A Delsarte–Yudin test of an extended cyclic code of length 15 and dimension 5 over GF(2) as a ground state of 1/r² on S¹⁴

N = 32 classical particles lie on the unit sphere in ℝ¹⁵, and r is the chord between two. The energy E sums 1/r² over all 496 pairs, and E₀ is its minimum. The candidate is the sequences of length 14 over GF(2) that obey the linear recurrence with characteristic polynomial z⁵ + z⁴ + z³ + 1, each followed by its sum, with each symbol replaced by ±1 and the whole vector normalized.

Bounds are rounded outwards (lower ones down, upper ones up). Unlike other decimals, differences from a bound (also as percentages) use its printed value.

Words that differ in w places have the inner product 1 − (2/15)w. The code is linear, and listing it gives each word's partners as 7 at w = 6, 23 at w = 8, 1 at w = 14.

With t = x·y = 1 − r²/2, a pair has f(t) = 1/(2 − 2t). The zonal polynomials of S¹⁴ are P₁ = t, P₂ = (15t² − 1)/14, P₃ = (17t³ − 3t)/14, P₄ = (323t⁴ − 102t² + 3)/224, P₅ = (399t⁵ − 190t³ + 15t)/224, … Decimals are calculated from unrounded values, and then rounded.
t | partners n | f | P₂ | P₃ | P₄ | P₅
−13/15 | 1 | 15/56 | 11/15 | −2041/3375 | 24547/50625 | −95381/253125
−1/15 | 23 | 15/32 | −1/15 | 47/3375 | 577/50625 | −1067/253125
1/5 | 7 | 5/8 | −1/35 | −29/875 | −11/4375 | 157/21875
So E/N = ½ Σ n f = 3455/448. The candidate's structure factors S_k = 1 + Σ n P_k are S₁ = 0, S₂ = 0, S₃ = 544/1125, S₄ = 9728/5625, S₅ = 9728/16875, so it's a 2-design. Any configuration's S_k are sums of squares, and for h = Σ c_k P_k,
2E/N = 32c₀ − h(1) + Σ n (f − h) + Σ_(k≥1) c_k S_k.
A bound needs h ≤ f and c₁, c₂, … ≥ 0.

Interpolating f at its own −13/15, −13/15, −1/15, −1/15, 1/5, 1/5 gives Newton coefficients 15/56, 225/1568, 3375/25088, 50625/401408, 0.157648, 0.19706, and h = 0.538989 + 0.604054 P₁ + 0.609422 P₂ + 0.523021 P₃ + 0.337097 P₄ + 0.11063 P₅. It proves E₀/N ≥ 7.2622, and misses the candidate by (c₃S₃ + c₄S₄ + c₅S₅)/2 ≈ 0.450.

In an ideal 3-design, the 31 partners would have Σt = −1, Σt² = 17/15, Σt³ = −1. Gauss quadrature puts them at the roots of 120t² + 105t − 1, that is at −0.8844, 0.0094, with weights 1.45, 29.55. Let h touch f nearby. The divided differences of f at −4/5, −4/5, 0, 0 are
order 0: 5/18, 5/18, 1/2, 1/2
order 1: 25/162, 5/18, 1/2
order 2: 25/162, 5/18
order 3: 25/162
Newton's products expand as
t + 4/5 = 4/5 + P₁
(t + 4/5)² = 53/75 + (8/5) P₁ + (14/15) P₂
(t + 4/5)²t = 8/75 + (347/425) P₁ + (112/75) P₂ + (14/17) P₃
So h = 128/243 + (242/459) P₁ + (91/243) P₂ + (175/1377) P₃. The slack f − h = (25/162)(t + 4/5)²t²/(1 − t) is nonnegative on [−1, 1). Hence E₀/N ≥ (32c₀ − h(1))/2 = (32 × 128/243 − 14/9)/2, and
7.6502 ≤ E₀/N ≤ 7.7121.

These bounds differ by 0.0619, which is 9.0% of the 0.684 saved over random positions. Of the slack, 0.2% comes from t = −13/15, 6.4% from t = −1/15, 43.7% from t = 1/5 and 49.7% from S₃. The candidate is not a ground state: numerical descent reaches a verified E/N ≤ 7.6585, which is below the candidate's E/N by 0.0536, or 87% of the gap. So 7.6502 ≤ E₀/N ≤ 7.6585.

Lower degrees give 7.50 (degree 1, contacts at −0.032) and 7.641 (degree 2, contacts at −1, 0.004).